Choosing N-representability conditions beyond P, Q and G: 6 electrons in 6 orbitals of the singlet [CH]N=C=N with its C1–N2 bond stretched to 2.80 Å

The singlet C₂H₂N₂ (SMILES [CH]N=C=N, with its heavy atoms numbered from the left), with its C1–N2 bond stretched from 1.26 to 2.80 Å. Bond lengths in Å: N2–C3, C3–N4 1.22. We keep 6 electrons in 6 localized RHF/6-31G orbitals, and freeze the other 22. Filled in the mean field: 1 = σ(N2–C3), 2 = sp(C1), 3 = π(N2–C3). Empty: 4 = σ*(C1–N2), 5 = π*(N2–C3–N4), 6 = σ*(N2–C3).

H = Σ h_pq E_pq + ½ Σ (pq|rs)(E_pq E_rs − δ_qr E_ps), where E_pq = a_p†a_q + b_p†b_q, and a and b annihilate up and down electrons. Our bounds are for this finite model, defined by these rounded integrals, with h_pq = h_qp, (pq|rs) = (qp|rs) = (rs|pq) and all others zero. Repulsion integrals under 12 were replaced by their mean field. All energies are in millihartree.
h11 = −3191, h22 = −2118, h33 = −2240, h44 = −1912, h55 = −1764, h66 = −1627, h12 = 2, h14 = −35, h15 = 30, h16 = −144, h23 = 22, h24 = −78, h34 = −121, h35 = −115, h45 = −72, h46 = 62, h56 = 66
(11|11) = 817, (11|22) = 164, (11|33) = 525, (11|44) = 235, (11|55) = 546, (11|66) = 742, (22|22) = 673, (22|33) = 208, (22|44) = 507, (22|55) = 154, (22|66) = 165, (33|33) = 452, (33|44) = 263, (33|55) = 453, (33|66) = 514, (44|44) = 503, (44|55) = 214, (44|66) = 239, (55|55) = 522, (55|66) = 551, (66|66) = 731
(13|13) = 63, (14|14) = 12, (15|15) = 33, (16|16) = 158, (24|24) = 79, (34|34) = 65, (35|35) = 119, (36|36) = 29, (45|45) = 17, (56|56) = 49
(11|14) = 44, (11|15) = −17, (11|16) = 35, (11|24) = 19, (11|34) = 121, (11|35) = 12, (11|45) = 27, (11|56) = −29, (22|14) = −24, (22|16) = 15, (22|34) = −104, (22|35) = 24, (33|14) = 20, (33|16) = 40, (33|24) = 20, (33|34) = 82, (33|35) = 41, (33|45) = 30, (33|56) = −15, (44|14) = −18, (44|16) = 33, (44|24) = 16, (44|34) = −76, (44|35) = 42, (44|45) = 15, (55|14) = 22, (55|24) = 17, (55|34) = 94, (55|35) = −13, (66|13) = 13, (66|14) = 42, (66|15) = −20, (66|16) = 44, (66|24) = 20, (66|34) = 117, (66|35) = 22, (66|45) = 28, (66|46) = 12, (66|56) = −17
(13|14) = 21, (13|35) = 13, (13|56) = 46, (14|34) = 14, (14|56) = 14, (15|16) = −22, (15|35) = −22, (15|36) = 24, (16|34) = 19, (16|35) = 103, (16|36) = 13, (16|45) = 34, (16|46) = 18, (16|56) = −21, (23|24) = −26, (34|35) = 18, (34|45) = 13, (35|45) = 37, (35|46) = 12, (35|56) = −13, (36|46) = 12

How cheaply can we bound the energy E of the lowest singlet to within 2? The variational 2-RDM (two-electron reduced density matrix) lower bound, or bootstrap, is a semidefinite program. Its unknowns are the one- and two-body moments (expectation values), and it minimizes ⟨H⟩ under conditions that the true state meets. The moments that it finds, the minimizer, need not be those of any state. They can be taken real, and averaged over spin rotations. We start with the sum rules ⟨N⟩ = 6, ⟨E_pq N⟩ = 6⟨E_pq⟩ and ⟨S²⟩ = 0, and with ⟨O†O⟩ ≥ 0 for every O that removes two electrons (the P condition), adds two (Q) or moves one (G). At each step we try further conditions, going on to larger ones, up to a limit, if none gains much. We shortlist them by their results, and from that list keep the cheapest that meets the target, or else the cheapest that gains at least two thirds as much as the best.

For orbital 1, say, α1 = a1†a1, β1 = b1†b1, α1′ = 1 − α1, n1 = E11, m1 = 2 − n1, S1 is its spin, and z1, s1 and d1 project on zero, single and double occupation. A configuration lists the number of electrons in each orbital. The upper bound comes from a truncated configuration-interaction (CI) trial state, here CISD (up to two electrons moved from 222000), at −9747.50. Its main configurations, with their weights rounded down, are 222000 95.3%, 202200 1.4%, 220020 1.0%, 220200 0.85%, 121011 0.52%, 022002 0.21%. We build several such states with the help of full CI, which is affordable here, and pick one with a small error. Full CI also guides the search, by showing how much is left to gain. Numbers are computed in floating point unless they are called proved. Proved bounds are rounded outwards. Unproved energies and gains can be off by 1 in their last digit, as we round them so that they add up. Working uses the printed numbers, an expectation value given without working uses the unrounded moments, and a 0 may be a small number rounded.

Step 1. P, Q and G give −9757.17, which leaves a gap of 9.67. We show a few of the moments, rounded, in units of 10⁻⁴. We mostly pick ones that differ a lot from the trial state's, or that a test below depends on.
moment | meaning | trial state | minimizer
d6 | σ*(N2–C3) doubly occupied | 23 | 39
m3 | holes in π(N2–C3) | 505 | 888
n4 | electrons in σ*(C1–N2) | 505 | 987
m2n4 | holes in sp(C1) times electrons in σ*(C1–N2) | 593 | 1046
S3·S6 | spin correlation of π(N2–C3) and σ*(N2–C3) | 12 | 30
E43 | an electron from π(N2–C3) to σ*(C1–N2) | −343 | −744
E43n4 | an electron from π(N2–C3) to σ*(C1–N2), times electrons in σ*(C1–N2) | 34 | 234
Against the trial state, the minimizer changes the terms of H that move no electrons by +20.4. Among the others, it saves most on moving an electron from π(N2–C3) to σ*(C1–N2) (−10.2), then two electrons from σ(N2–C3) and π(N2–C3) to π*(N2–C3–N4) and σ*(N2–C3) (−6.1), then a pair from π(N2–C3) to σ*(C1–N2) (−4.3).
With K = n4 + n5 + n6 electrons excited, ⟨K(K − 1)⟩/⟨K⟩ would be 1 for double excitations alone. It is 0.99 in the trial state and 1.52 in the minimizer, whose excitations come in larger bunches.

Erdahl's T1 condition is ⟨O†O + OO†⟩ ≥ 0 for any sum O of products of three annihilators. The three-body terms cancel. T2 is like T1, but for products of a creator followed by two annihilators. The negative eigenvalues of the whole T1 matrix, over spin orbitals, add up to −1367 in those units, with most weight on products of the orbitals 244 (13%), 335 (10%), 135 (10%) and 136 (7%). Those of T2 add up to −5895, led by 3†24 (7%), 4†35 (7%), 3†25 (3%) and 5†35 (3%).

To find the numbered tests, we scan thousands of simple inequalities at the minimizer, and pick a few that it breaks, favouring short ones with a large estimated gain. For contrast, we sometimes add one that it meets.

(1) The spin of π(N2–C3) can couple to σ*(N2–C3) only while that holds one electron, and S3·S6 is −¾ in a singlet and ¼ in a triplet. So S3·S6 ≤ ¼ s6.
⟨¼ s6 − S3·S6⟩ = ¼(69) − 30 = −12.75, which is impossible. The trial state gives 2.2. Mixing in 12.75/14.95 ≈ 85% of the trial state would repair it, so alone it can close at most that much of the gap.

(2) This tests the amplitude for moving a pair from π(N2–C3) to σ*(C1–N2) with the T1 operators u = a2a4b4, v = a2b3a4 and w = a2a3b3, writing (u,v) for ⟨u†v + vu†⟩.
(u,u) = ⟨α2α4β4 + α2′α4′β4′⟩ = ⟨α2′ − α2′α4 − α2′β4 + α4β4⟩ = 269 − 265 − 258 + 374 = 120
(v,v) = ⟨α2β3α4 + α2′β3′α4′⟩ = ⟨α4 + α2′β3′ − α2′α4 − β3′α4⟩ = 493 + 125 − 265 − 250 = 103
(w,w) = ⟨α2α3β3 + α2′α3′β3′⟩ = ⟨1 − α2′ − α3′ − β3′ + α2′α3′ + α2′β3′ + α3′β3′⟩ = 10000 − 269 − 444 − 444 + 79 + 125 + 327 = 9374
(u,v) = ⟨b4†b3α2′ − b4†b3α4⟩ = −34 − 117 = −151
(u,w) = ⟨a4†b4†b3a3⟩ = −1240
(v,w) = ⟨−a4†a3 + a4†a3α2′ + a4†a3β3′⟩ = −(−372) + (−16) + 115 = 471
For O = 10u + 6v + w, (O,O) = 100(120) + 36(103) + 9374 + 120(−151) + 20(−1240) + 12(471) = −12186, which is impossible. The trial state gives 842.

T2′ extends T2 by letting each of its two squares add its own single annihilators, on any of the same orbitals, to O. Braces limit O to some orbitals. Three sets in braces give the orbitals for each of O's three factors. Doublet or quartet limits O to that spin. We can ask that a few orbitals have a positive reduced density matrix, with only the electron numbers and spins that the other orbitals can complete. Its higher moments are new unknowns, shared with any other condition on those orbitals.
A condition's cost is its number of Lagrange multipliers: one for an equation or inequality, and r(r + 1)/2 for each spin block with r rows, which makes 2034 for P, Q and G. Its least eigenvalue is that of its matrix at the current minimizer, in the moments' units, with a row for each distinct product of operators. Its gain is the rise in the bound when we add it and solve again. A density matrix has a row for each allowed state. Higher moments are chosen to make the least eigenvalue as large as possible, even where kept conditions share them.
To search for good orbitals for a type of condition, we estimate the gains of many choices, solve with up to three of the most promising, and list the best. Other candidates may just take the orbitals of a numbered test. In all we solve with 17 conditions, and list 9.
condition | cost | least eigenvalue | gain
(1) alone | 1 | – | 0.26
(2) with any coefficients | 6 | −89 | 2.38
density matrix of {3,6} | 15 | −6.4 | 0.27
quartet T2 on {2,3,4} | 45 | −97 | 2.20
density matrix of {2,3,4} | 105 | −7.4 | 4.78
T2′ on {3,4}†{2}{3,4} | 115 | −96 | 2.15
(2) for every choice of orbitals | 120 | – | 2.34
T1 on {2,3,4,5} | 220 | −113 | 4.12
T1 on {1,2}{3,4}{2,3,4,5} | 289 | −116 | 4.21
We keep the density matrix of {2,3,4}, and the gap falls to 4.89.

Step 2.
moment | meaning | trial state | minimizer
n4 | electrons in σ*(C1–N2) | 505 | 663
z1 | σ(N2–C3) empty | 24 | 35
m1m2 | holes in σ(N2–C3) times holes in sp(C1) | 0 | 181
S1·S5 | spin correlation of σ(N2–C3) and π*(N2–C3–N4) | 12 | 23
E42² | a pair from sp(C1) to σ*(C1–N2) | −2354 | −2667
⟨K(K − 1)⟩/⟨K⟩ is 1.42, against 0.99 in the trial state.

The negative eigenvalues of T1 add up to −896, led by 145 (10%), 135 (10%), 146 (8%) and 236 (8%). Those of T2 add up to −3735, led by 1†24 (5%), 1†23 (5%), 2†14 (4%) and 2†16 (3%).

(3) X = α2′ + α6 − α1′ takes integer values, so X(X − 1) ≥ 0.
⟨½X(X − 1)⟩ = ⟨α1′ − α1′α2′ − α1′α6 + α2′α6⟩ = 64 − 45 − 58 + 28 = −11, which is impossible. The trial state gives 7.9.

(4) W = S1·S6 − 3 S1·S5 vanishes unless σ(N2–C3) has an unpaired electron. If only orbital 6 has one too, W ≥ −¾, and if only 5 has, W ≥ −¾. If both have, W is −½ in the quartet and ½ ± ½√13 in the doublets. So, rounding down, W ≥ −(11/8) s1.
⟨(11/8) s1 + S1·S6 − 3 S1·S5⟩ = (11/8)(58) + (−36) − 3(23) = −25.25, which is impossible. The trial state gives 13.3. So alone it can close at most 25.25/38.55 ≈ 65% of the gap.

(5) Let T = S1 + S2 + S3, the spin of σ(N2–C3), sp(C1) and π(N2–C3), and X = s3 − s1 − s2. If just 3 is singly occupied, X = 1 and a spin is left over, so T² ≥ ¾. Otherwise X ≤ 0. So T² ≥ ¾X.
⟨T² − ¾X⟩ = ⟨(3/2) s1 + (3/2) s2 + 2 S1·S2 + 2 S1·S3 + 2 S2·S3⟩ = (3/2)(58) + (3/2)(25) + 2(1) + 2(−38) + 2(−14) = 22.5, so it holds. The trial state gives 44.

(6) The spin of σ(N2–C3) can't pair fully with π(N2–C3) and σ*(N2–C3) at once. They have spin j ≤ 1, and its product with a spin ½ is at least −(j + 1)/2. So S1·(S3 + S6) ≥ −s1.
⟨s1 + S1·S3 + S1·S6⟩ = 58 + (−38) + (−36) = −16, which is impossible. The trial state gives 3.2.

We solve with 16 conditions, and list 9.
condition | cost | least eigenvalue | gain
(4) alone | 1 | – | 0.11
T2 on {1,5} | 39 | −4.8 | 0.02
(3) for every choice of orbitals | 60 | – | 0.07
density matrix of {1,3,6} | 105 | −0.70 | 0.72
density matrix of {1,2,6} | 105 | −0.88 | 0.07
T1 on {6}{1,3,4}{3,5,6} | 120 | −16 | 0.43
quartet T1 | 210 | −20 | 0.90
T1 on {1,2}{3,4}{2,3,4,5} | 289 | −30 | 0.85
T2′ on {1,3,4}†{2}{2,3,4} | 297 | −29 | 0.56
We keep the density matrix of {1,3,6}, and the gap falls to 4.17.

Step 3.
moment | meaning | trial state | minimizer
n4 | electrons in σ*(C1–N2) | 505 | 668
m1m2 | holes in σ(N2–C3) times holes in sp(C1) | 0 | 193
m2n5 | holes in sp(C1) times electrons in π*(N2–C3–N4) | 1 | 142
m3n5 | holes in π(N2–C3) times electrons in π*(N2–C3–N4) | 532 | 637
E42² | a pair from sp(C1) to σ*(C1–N2) | −2354 | −2677
⟨K(K − 1)⟩/⟨K⟩ is 1.44, against 0.99 in the trial state.

The negative eigenvalues of T1 add up to −901, led by 235 (13%), 146 (12%), 135 (12%) and 144 (6%). Those of T2 add up to −3763, led by 2†14 (5%), 1†23 (5%), 1†24 (5%) and 4†35 (4%).

(7) X = α2′ + α3′ − α5 takes integer values, so X(X − 1) ≥ 0.
⟨½X(X − 1)⟩ = ⟨α5 + α2′α3′ − α2′α5 − α3′α5⟩ = 180 + 9 − 37 − 170 = −18, which is impossible. The trial state gives 6.7. So alone it can close at most 18/24.7 ≈ 73% of the gap.

(8) This tests the amplitude for moving an electron from σ(N2–C3) to σ*(C1–N2) with the T2 operators u = b1†a2a4 and v = b4†a2a4.
(u,u) = ⟨β1′α2α4 + β1α2′α4′⟩ = ⟨α2′ − β1′α2′ + β1′α4 − α2′α4⟩ = 200 − 51 + 44 − 196 = −3, which is already impossible
(v,v) = ⟨α2α4β4′ + α2′α4′β4⟩ = ⟨α4 − α2′α4 + α2′β4 − α4β4⟩ = 334 − 196 + 195 − 298 = 35
(u,v) = ⟨b4†b1α2′ − b4†b1α4⟩ = −9 − 29 = −38
For O = 2u + v, (O,O) = 4(−3) + 35 + 4(−38) = −129, which is impossible. The trial state gives 13.8.

We solve with 15 conditions, and list 9.
condition | cost | least eigenvalue | gain
(7) alone | 1 | – | 0.08
(8) alone | 1 | – | 0.37
(8) with any coefficients | 3 | −27 | 0.37
T2 on {1,2} | 39 | 6.7 | 0.00
density matrix of {2,3,5} | 105 | −1.1 | 0.08
T1 on {1}{5,6}{1,3,4,5} | 106 | −20 | 0.57
quartet T1 | 210 | −24 | 0.53
T2′ on {1,2,4,5,6}†{2}{4} | 225 | −29 | 0.43
quartet T2 on {1,2,3,4} | 300 | −31 | 0.50
We keep T1 on {1}{5,6}{1,3,4,5}, and the gap falls to 3.60.

Step 4.
moment | meaning | trial state | minimizer
d4 | σ*(C1–N2) doubly occupied | 238 | 291
n4 | electrons in σ*(C1–N2) | 505 | 638
m1n4 | holes in σ(N2–C3) times electrons in σ*(C1–N2) | 5 | 110
m2n4 | holes in sp(C1) times electrons in σ*(C1–N2) | 593 | 758
E42² | a pair from sp(C1) to σ*(C1–N2) | −2354 | −2636
Against the trial state, the minimizer changes the terms of H that move no electrons by +9.3. Among the others, it saves most on moving a pair from sp(C1) to σ*(C1–N2) (−2.2), then two electrons from σ(N2–C3) and π(N2–C3) to π*(N2–C3–N4) and σ*(N2–C3) (−1.8), then a pair from π(N2–C3) to π*(N2–C3–N4) (−1.7).
⟨K(K − 1)⟩/⟨K⟩ is 1.27, against 0.99 in the trial state.

The negative eigenvalues of T1 add up to −456, led by 135 (8%), 345 (7%), 145 (7%) and 245 (6%). Those of T2 add up to −1933, led by 1†24 (4%), 4†24 (3%), 3†14 (3%) and 4†35 (3%).

(9) This tests the amplitude for moving an electron from σ(N2–C3) to σ*(C1–N2) with the T2 operators u = b1†a2a4, v = b4†a2a4 and w = b5†a2a4.
(u,u) = ⟨β1′α2α4 + β1α2′α4′⟩ = ⟨α2′ − β1′α2′ + β1′α4 − α2′α4⟩ = 193 − 24 + 27 − 190 = 6
(v,v) = ⟨α2α4β4′ + α2′α4′β4⟩ = ⟨α4 − α2′α4 + α2′β4 − α4β4⟩ = 319 − 190 + 189 − 291 = 27
(w,w) = ⟨α2α4β5′ + α2′α4′β5⟩ = ⟨α4 − α2′α4 + α2′β5 − α4β5⟩ = 319 − 190 + 13 − 26 = 116
(u,v) = ⟨b4†b1α2′ − b4†b1α4⟩ = −7 − 19 = −26
(u,w) = ⟨b5†b1α2′ − b5†b1α4⟩ = −15 − (−20) = 5
(v,w) = ⟨b5†b4α2′ − b5†b4α4⟩ = −14 − 22 = −36
For O = 5u + 4v + w, (O,O) = 25(6) + 16(27) + 116 + 40(−26) + 10(5) + 8(−36) = −580, which is impossible. The trial state gives 78.

We solve with 20 conditions, and list 10.
condition | cost | least eigenvalue | gain
(9) with any coefficients | 6 | −13 | 0.13
T2 on {1,4,5}†{2}{4} | 27 | −13 | 0.13
T1 on {2,4,5} | 37 | −4.4 | 0.01
quartet T2 on {1,2,4} | 45 | −11 | 0.10
T2′ on {1,4,5}†{2}{4} | 111 | −13 | 0.13
quartet T1 | 210 | −11 | 0.20
T1 on {1,3}{5,6}{1,3,4,5,6} | 336 | −21 | 0.46
T2 on {1,3,4,5,6}†{2}{1,3,4} | 585 | −17 | 0.31
T2′ on {1,2,4} | 606 | −15 | 0.11
T1 on {1,3,4,5,6} | 875 | −24 | 1.19
We keep T1 on {1,3,4,5,6}, and the gap falls to 2.41.

Step 5.
moment | meaning | trial state | minimizer
m2 | holes in sp(C1) | 297 | 361
n4 | electrons in σ*(C1–N2) | 505 | 604
z2 | sp(C1) empty | 146 | 175
E32 | an electron from sp(C1) to π(N2–C3) | −68 | −99
E42² | a pair from sp(C1) to σ*(C1–N2) | −2354 | −2589

The negative eigenvalues of T1 add up to −108, led by 234 (13%), 245 (11%), 345 (9%) and 244 (8%). Those of T2 add up to −568, led by 3†24 (4%), 3†16 (3%), 2†25 (3%) and 4†24 (3%).

(10) This tests the amplitude for moving an electron from sp(C1) to π(N2–C3) with the T2 operators u = b2†a2a5, v = b2†a3a5, w = b4†a2a5 and x = b5†a2a4.
(u,u) = ⟨α2β2′α5 + α2′β2α5′⟩ = ⟨α2′ − α2′β2′ − α2′α5 + β2′α5⟩ = 180 − 175 − 8 + 7 = 4
(v,v) = ⟨β2′α3α5 + β2α3′α5′⟩ = ⟨α3′ − β2′α3′ + β2′α5 − α3′α5⟩ = 286 − 10 + 7 − 159 = 124
(w,w) = ⟨α2β4′α5 + α2′β4α5′⟩ = ⟨α5 + α2′β4 − α2′α5 − β4α5⟩ = 168 + 178 − 8 − 19 = 319
(x,x) = ⟨α2α4β5′ + α2′α4′β5⟩ = ⟨α4 − α2′α4 + α2′β5 − α4β5⟩ = 302 − 179 + 7 − 19 = 111
(u,v) = ⟨−a3†a2 + a3†a2β2′ + a3†a2α5⟩ = −(−50) + (−25) + (−2) = 23
(u,w) = ⟨b4†b2α2′ − b4†b2α5⟩ = −11 − 3 = −14
(u,x) = ⟨−a5†b5†b2a4⟩ = −2
(v,w) = ⟨−a3†b4†b2a2⟩ = 27
(v,x) = 0
(w,x) = ⟨−a5†b5†b4a4⟩ = −102
For O = 11u − 2v + w + x, (O,O) = 121(4) + 4(124) + 319 + 111 − 44(23) + 22(−14) + 22(−2) − 4(27) − 4(0) + 2(−102) = −266, which is impossible. The trial state gives 99. So alone it can close at most 266/365 ≈ 73% of the gap.

We solve with 19 conditions, and list 9.
condition | cost | least eigenvalue | gain
(10) alone | 1 | – | 0.01
quartet T2 on {1,3,4,6} | 300 | −2.7 | 0.05
T2 on {2,4,5}†{2,3}{4,5} | 378 | −2.6 | 0.01
T2 on {1,2,3} | 423 | −0.62 | 0.00
density matrix of {1,3,5,6} | 860 | −0.07 | 0.18
T1 on {1,2,3,4,5} | 875 | −8.4 | 0.13
T1 on {2,3}{1,2,3,4}{3,4,5,6} | 885 | −8.0 | 0.13
density matrices of {1,3,4,6} and {1,3,5,6} | 1720 | −0.13 | 0.26
T2′ on {1,2,3}†{5,6}{1,2,3,4} | 2130 | −3.4 | 0.04
We keep the density matrix of {1,3,5,6}, and the gap falls to 2.23.

Step 6.
moment | meaning | trial state | minimizer
m2 | holes in sp(C1) | 297 | 361
n4 | electrons in σ*(C1–N2) | 505 | 594
m2n4 | holes in sp(C1) times electrons in σ*(C1–N2) | 593 | 715
E42² | a pair from sp(C1) to σ*(C1–N2) | −2354 | −2590
E61E53 | electrons from σ(N2–C3) to σ*(N2–C3) and from π(N2–C3) to π*(N2–C3–N4) | −1308 | −1386

The negative eigenvalues of T1 add up to −84, led by 245 (13%), 234 (12%), 246 (8%) and 244 (8%). Those of T2 add up to −432, led by 3†24 (4%), 2†35 (4%), 4†24 (4%) and 4†45 (3%).

We solve with 14 conditions, and list 9.
condition | cost | least eigenvalue | gain
T1 on {2,3}{3,4}{1,2,4,5,6} | 490 | −6.2 | 0.10
density matrix of {2,3,4,5} | 860 | −0.22 | 0.11
T1 on {1,2,3,4,5} | 875 | −7.3 | 0.12
density matrices of {1,2,3,4} and {2,3,4,5} | 1720 | −0.22 | 0.20
density matrices of {1,3,4,6} and {1,3,5,6} | 1720 | −0.11 | 0.08
all of T1 | 2695 | −8.4 | 0.20
T2 on {2,3,4}†{1,2,3,4,5}{2,3,4,5,6} | 6288 | −6.7 | 0.06
T2 on {2,3,4,5}†{1,2,3,4,5,6}{1,2,3,4,5,6} | 12270 | −8.8 | 0.14
all of T2 | 27531 | −11 | 0.51
We keep all of T2, and the gap falls to 1.72.

These six additions cost 29582, and meet the target. Leaving out each addition in turn would lose 0.00, 0.00, 0.00, 0.01, 0.01 and 0.51. So T1 on {1,3,4,5,6}, the costliest that the target can spare, could now be dropped, which would save 875 and leave a gap of 1.73. For comparison, P, Q and G would leave 2.21 with all of T1 at a cost of 2695, or 1.73 with all of T2′ at a cost of 30201.

For the conditions that we kept, the Lagrange multipliers write H as a constant plus terms with nonnegative expectation values (a sum-of-squares certificate, too long to print). Rounding them and the trial state, checking in exact arithmetic and rounding the result outwards proves −9749.23 ≤ E ≤ −9747.50.
Evaluating the certificate in the trial state shows where the remaining gap is, rounded so as to add up: 0.05 in P, 0.27 in Q, 0.17 in G, 0.03 in the density matrix of {1,3,5,6} and 1.20 in all of T2. The other conditions have under 0.01 each. Full CI gives −9749.14, so 1.64 of the gap is the trial state's own error.